Weighted clusters for the mixed-field Ising antiferromagnet on a bond-depleted triangular lattice, J = (0.3, 1, 0.4), g = 2, h = 1

Spins 1/2 with Pauli matrices X, Y, Z sit on an infinite triangular lattice with 1/3 of its bonds removed. Its 2D cell has four sites (A1, A2, B1, B2), and B2(0,1) is B2 shifted by (0,1) cells. Each cell's eight bonds form three symmetry classes:
class 1, J₁ = 0.3: A1–B1, A1–B2(0,1), A2–B1, A2–B2 (making chains)
class 2, J₂ = 1: A1–A2(1,0), A1–A2(1,1) (making chains)
class 3, J₃ = 0.4: B1–B2, B1–B2(0,1) (making chains)
H = Σ J ZᵢZⱼ − h Σ Xᵢ − g Σ Zᵢ counts each bond once, with g = 2 and h = 1. Bound the ground-state energy per site, e.

Bounds are rounded outwards (lower ones down, upper ones up). Gaps and percentages come from the printed numbers.

Let z₁, z₂, z₃ be the means of ⟨ZZ⟩ over each class, x(A), x(B) those of ⟨X⟩ over each letter's sites and m(A), m(B) those of ⟨Z⟩ over each letter's sites. Then e = 0.3 z₁ + 0.5 z₂ + 0.2 z₃ − 0.5 x(A) − 0.5 x(B) − m(A) − m(B). A site's X term anticommutes with its half of its bonds plus its Z term, of norm 3.3 at an A site and 2.7 at a B site. Their squares add, so e ≥ −(1/2)√(1² + 3.3²) − (1/2)√(1² + 2.7²) ≥ −3.1638.

Any state bounds e from above. These repeat a unit along the given cell vectors, perhaps with commuting or disjoint gates on top, so that interval arithmetic can evaluate them on the infinite lattice.
optimized unit | repeated by | e ≤
eight unentangled spins | (2,0) (0,1) | −1.6908
eight spins with 16 commuting gates exp(−iθSᶻSᶻ), one a bond, in local axes | (2,0) (0,1) | −1.7227
one 16-site cluster | (2,0) (1,−2) | −1.7218
one 16-site cluster joined by three 4-site gates | (2,−2) (1,1) | −1.7318

For Anderson's cluster bound, spread one cell's total couplings, 1.2 for z₁, 2 for z₂, 0.8 for z₃, −2 for x(A), −2 for x(B), −4 for m(A) and −4 for m(B), over the matching terms in a cluster, to make an operator W. Averaged over its symmetry copies, ⟨W⟩ = 4e in the ground state, so e ≥ λ/4 for its lowest eigenvalue λ. The weights can be tuned, and other terms added with weights that cancel over equivalent places, since neither changes that average. These are five of 35 clusters tried with tuned weights, each the best trade-off of bound and simplicity in its size range, except IV, picked as a weaker contrast:
I, A1 with its four neighbours: A1, B1, B2(0,1), A2(1,0), A2(1,1)
II, a class-2 bond with its six neighbours: A1, A2(1,0), B1, B1(1,0), B2(1,0), B2(0,1), A1(0,−1), A2(1,1)
III, A1 with its four neighbours and six further sites: A1, B1, B2(0,1), A2(1,0), A2(1,1), B2, B1(0,1), A2, A2(0,1), A1(0,1), A1(0,−1)
IV, a pentagon with four of its seven neighbours and two further sites: A1, B1, B2, A1(0,−1), A2(1,0), B1(0,−1), B2(0,1), B1(1,0), B2(1,0), A2(0,1), A2(0,−1)
V, A1 with its four neighbours and seven further sites: A1, B1, B2(0,1), A2, A2(0,1), A1(−1,0), A2(1,0), A2(1,1), B2, B1(0,1), A1(0,1), A1(0,−1)

The table has certified lower bounds on e, with the number of free weights in brackets. The gap is from a row's best bound to the best trial state's energy, relative to that energy's magnitude, 1.7318.
cluster | sites | bonds by class | equal weights | tuned weights | added pair terms | added three-site terms | gap | seconds
I | 5 | 2+2+1 | −2.1424 | −1.7537 (2) | −1.7537 (3) | none free | 1.3% | 0.1
II | 8 | 4+3+2 | −1.8658 | −1.7442 (6) | −1.7438 (26) | −1.7438 (90) | 0.69% | 0.8
III | 11 | 8+4+3 | −1.8399 | −1.7379 (13) | −1.7363 (72) | not run | 0.26% | 17
IV | 11 | 8+2+4 | −2.0767 | −1.7506 (13) | −1.7480 (63) | not run | 0.94% | 10
V | 12 | 8+6+3 | −1.7843 | −1.7379 (16) | not run | not run | 0.35% | 10
On III, tuned weights close 94% of the gap from −1.8399 and added pair terms 1.5%. The 8 sites of II beat the 11 of IV by 0.0042.

Number the sites of II from 1 to 8. Each row's terms share its weight evenly.
for | terms | equal weight | mean in a ground state of that W | tuned weight
z₁ | 1–3, 2–4 | 0.6 | −0.105 | 0.6
z₁ | 1–6, 2–5 | 0.6 | −0.105 | 0.6
z₂ | 1–2 | 2/3 | −0.581 | 1
z₂ | 1–8, 2–7 | 4/3 | −0.151 | 1
z₃ | 3–6, 4–5 | 0.8 | 0.569 | 0.8
x(A) | 1, 2 | −1 | 0.779 | −1.9
x(A) | 7, 8 | −1 | 0.533 | −0.1
x(B) | 3, 4 | −1 | 0.616 | −1
x(B) | 5, 6 | −1 | 0.616 | −1
m(A) | 1, 2 | −2 | −0.019 | −3.4
m(A) | 7, 8 | −2 | 0.808 | −0.6
m(B) | 3, 4 | −2 | 0.770 | −2
m(B) | 5, 6 | −2 | 0.770 | −2
Equal weights let m(A) be −0.019 on site 1 but 0.808 on the equivalent site 7. Tuning gives these two terms the weights −1.7 and −0.30, and both means become 0.334 in a mixture of the tuned W's lowest states. With these rounded weights, interval Cholesky factorization proves W ≥ −6.9778, so e ≥ −1.7445. The table's −1.7442 comes from a separate certificate, with the weights tuned to seven decimals.

The best lower bound is the table's entry for III with added pair terms, whose certificate isn't printed. So −1.7363 ≤ e ≤ −1.7318, which is 0.0410 to 0.0455 below the unentangled state's −1.6908. Diagonalizing 16 sites with periods (2,0) (0,2) gives an uncertified −1.7386, which the lower bound rules out for the infinite lattice.
uncertified mean | optimum of cluster III | best trial state | difference × coefficient in e
z₁ | 0.2086 | 0.2397 | 0.0093
z₂ | −0.1797 | −0.1361 | 0.0218
z₃ | 0.5275 | 0.5306 | 0.0006
x(A) | 0.7958 | 0.8083 | −0.0063
x(B) | 0.6594 | 0.6603 | −0.0005
m(A) | 0.3471 | 0.3650 | −0.0179
m(B) | 0.7398 | 0.7425 | −0.0027
The last column adds up to 0.0043, which differs from cluster III's gap of 0.0045 owing to rounding.

Retuning cluster III, without added terms, at other values of h gives these bounds, beside some of its uncertified means:
h | e ≥ | x(A) | x(B)
0.25 | −1.3318 | 0.24 | 0.25
0.5 | −1.4233 | 0.53 | 0.43
0.75 | −1.5657 | 0.72 | 0.57
1.25 | −1.9267 | 0.84 | 0.72
1.5 | −2.1263 | 0.86 | 0.77
2 | −2.5465 | 0.89 | 0.83
Used as a trial state at another h, the original ground state has energy e + (−0.5 x(A) − 0.5 x(B))(h − 1), which can't be below that row's bound. Since e ≤ −1.7318, h = 1.25 gives 0.5 x(A) + 0.5 x(B) ≤ (−1.9267 + 1.7318)/(−0.25) ≤ 0.780 and h = 0.75 gives 0.5 x(A) + 0.5 x(B) ≥ (−1.5657 + 1.7318)/0.25 ≥ 0.664.